Where are the electrons of No³⁰⁺?

The nobelium ion No³⁰⁺ has 72 electrons and a fixed nucleus, with H = Σᵢ(−½∇ᵢ² − 102/rᵢ) + W (continuum, nonrelativistic, atomic units), where W sums 1/rᵢⱼ over 2556 pairs. Let n count the electrons within R of the nucleus. Bound ⟨n⟩ in an exact ground state, of energy E, for R = 0.02, 0.066, 0.17, 0.47 and 0.88 bohr.

Bounds are rounded outwards (lower ones down, upper ones up). The gap and percentages come from the printed numbers.

The Hartree–Fock determinant [Xe] 4f¹⁴ 5d⁴ ⁵D gives E ≤ −32412. So for any number t, a lower bound L on H + tn gives, in the ground state, t⟨n⟩ ≥ L − E ≥ L + 32412. Smearing the 72 electrons to Gaussians of width s lowers their repulsion, and their difference from a screening charge (charges q shaped like exp(−r²/a²)) has a positive Coulomb energy. Dropping that square gives Onsager's inequality W ≥ Σᵢu(rᵢ) − D, with u(r) = maxₛ[Σq erf(r/√(a² + s²))/r − 1/(√(2π)s)] and D = ΣΣqq′/√(π(a² + a′²)). That leaves independent electrons, whose lowest levels we add up. At t = 0, (q, a) = (3.2, 0.019), (12.5, 0.067), (31.3, 0.19), (24.8, 0.44) gives D ≤ 10008.20 (the unrounded sum of self-energies near 215, 930, 2057, 558 and cross terms near 648, 592, 203, 2191, 786, 1828). At a few radii, with one term for each Gaussian and the smeared electron's self-energy last, adding the terms as rounded:

r | best s | u(r) | screened charge 102 − ru
0.01 | 0.011 | 154 + 206 + 185 + 64 − 36 = 573 | 96.3
0.02 | 0.013 | 125 + 201 + 185 + 64 − 31 = 544 | 91.1
0.05 | 0.022 | 63.0 + 171.0 + 180.5 + 63.2 − 18.1 = 459.6 | 79.0
0.1 | 0.034 | 32.0 + 117.5 + 167.8 + 62.3 − 11.7 = 367.9 | 65.2
0.2 | 0.058 | 16.0 + 62.4 + 132.3 + 59.0 − 6.9 = 262.8 | 49.4
0.5 | 0.15 | 6.40 + 25.00 + 62.38 + 43.24 − 2.66 = 134.36 | 34.8
1 | 0.36 | 3.20 + 12.50 + 31.28 + 24.48 − 1.11 = 70.35 | 31.7

Lower bounds on the filled levels of −½∇² − 102/r + u are 1s² −4644.24, 2s² −856.95, 2p⁶ −835.40, 3s² −250.03, 3p⁶ −238.74, 3d¹⁰ −217.07, 4s² −90.86, 4p⁶ −85.32, 4d¹⁰ −74.78, 4f¹⁴ −59.99, 5s² −42.49, 5p⁶ −39.98, 5d⁴ −35.34, so E ≥ −22865.50 − 10008.20 ≥ −32874. That gap, 462 or 1.4% of the upper bound's size, gets divided by t, so t can't be small, while a large t distorts the atom.

The term tn is a barrier of radius R for t > 0, which bounds the count from below, and a well for t < 0, which bounds it from above. The screening is refitted each time. The table has the best t tried from a round series, and, if that gives information, a smaller and a larger one.

R | t | L | count
0.02 | 1000 | −30903 | ≥ 1.5
0.02 | 2000 | −29123 | ≥ 1.6
0.02 | 5000 | −25177 | ≥ 1.4
0.02 | −1000 | −35057 | ≤ 2.7
0.02 | −2000 | −37495 | ≤ 2.6
0.02 | −5000 | −47123 | ≤ 3.0
0.066 | 200 | −30946 | ≥ 7.3
0.066 | 500 | −28387 | ≥ 8.0
0.066 | 1000 | −25260 | ≥ 7.1
0.066 | −200 | −34994 | ≤ 13.0
0.066 | −500 | −38604 | ≤ 12.4
0.066 | −1000 | −45924 | ≤ 13.6
0.17 | 70 | −30973 | ≥ 20.5
0.17 | 150 | −28995 | ≥ 22.7
0.17 | 300 | −26108 | ≥ 21.0
0.17 | −70 | −34952 | ≤ 36.3
0.17 | −150 | −37610 | ≤ 34.7
0.17 | −300 | −43414 | ≤ 36.7
0.47 | 20 | −31688 | ≥ 36.2
0.47 | 50 | −30038 | ≥ 47.4
0.47 | 100 | −27890 | ≥ 45.2
0.47 | −50 | −36022 | ≤ 72.2 (no information)
0.47 | −100 | −39459 | ≤ 70.5
0.47 | −200 | −46573 | ≤ 70.9
0.88 | 20 | −31484 | ≥ 46.4
0.88 | 50 | −29626 | ≥ 55.7
0.88 | 100 | −27091 | ≥ 53.2
0.88 | −1000 | −104843 | ≤ 72.5 (no information)

For the barrier of height 150 and radius 0.17, (q, a) = (2.8, 0.018), (10, 0.06), (32, 0.21), (27.1, 0.47) gives D ≤ 8772.98 and, per electron, the lower bounds 1s² −4543.42, 2s² −748.38, 2p⁶ −728.65, 3s² −192.31, 3p⁶ −174.39, 3d¹⁰ −137.14, 4s² −79.19, 4p⁶ −73.29, 4d¹⁰ −63.00, 4f¹⁴ −57.72, 5s² −39.05, 5p⁶ −36.61, 5d⁴ −32.47, so H + tn ≥ −20221.70 − 8772.98 ≥ −28995. Hence ⟨n⟩ ≥ (−28995 + 32412)/150 ≥ 22.7. Keeping the screening of t = 0 would give only 21.9.

For the well of depth 150 and radius 0.17, (q, a) = (2.6, 0.017), (8.6, 0.055), (36, 0.14), (24.5, 0.4) gives D ≤ 11613.31 and, per electron, the lower bounds 1s² −4740.82, 2s² −959.82, 2p⁶ −936.80, 3s² −329.99, 3p⁶ −324.78, 3d¹⁰ −313.91, 4s² −95.21, 4p⁶ −89.13, 4f¹⁴ −87.55, 4d¹⁰ −79.22, 5s² −43.70, 5p⁶ −41.17, 5d⁴ −37.22, so H + tn ≥ −25996.24 − 11613.31 ≥ −37610. Hence ⟨n⟩ ≤ (−37610 + 32412)/(−150) ≤ 34.7. Keeping the screening of t = 0 would give only 35.8.

Taking the best rows, and that the count lies between 0 and 72:

R | subshells with ⟨r⟩ < R | determinant's count | certified count | enclosed charge 102 − ⟨n⟩
0.02 | 1s | 2.1 | 1.6 to 2.6 | 99.4 to 100.4
0.066 | 1s 2s 2p | 10.0 | 8.0 to 12.4 | 89.6 to 94.0
0.17 | 1s 2s 2p 3s 3p 3d | 28.0 | 22.7 to 34.7 | 67.3 to 79.3
0.47 | 1s 2s 2p 3s 3p 3d 4s 4p 4d 4f | 59.9 | 47.4 to 70.5 | 31.5 to 54.6
0.88 | 1s 2s 2p 3s 3p 3d 4s 4p 4d 4f 5s 5p 5d | 71.0 | 55.7 to 72.0 | 30.0 to 46.3

The intervals span 48%, 44%, 43%, 39% and 23% of the determinant's counts. On average at most 16.3 electrons lie beyond 0.88 bohr.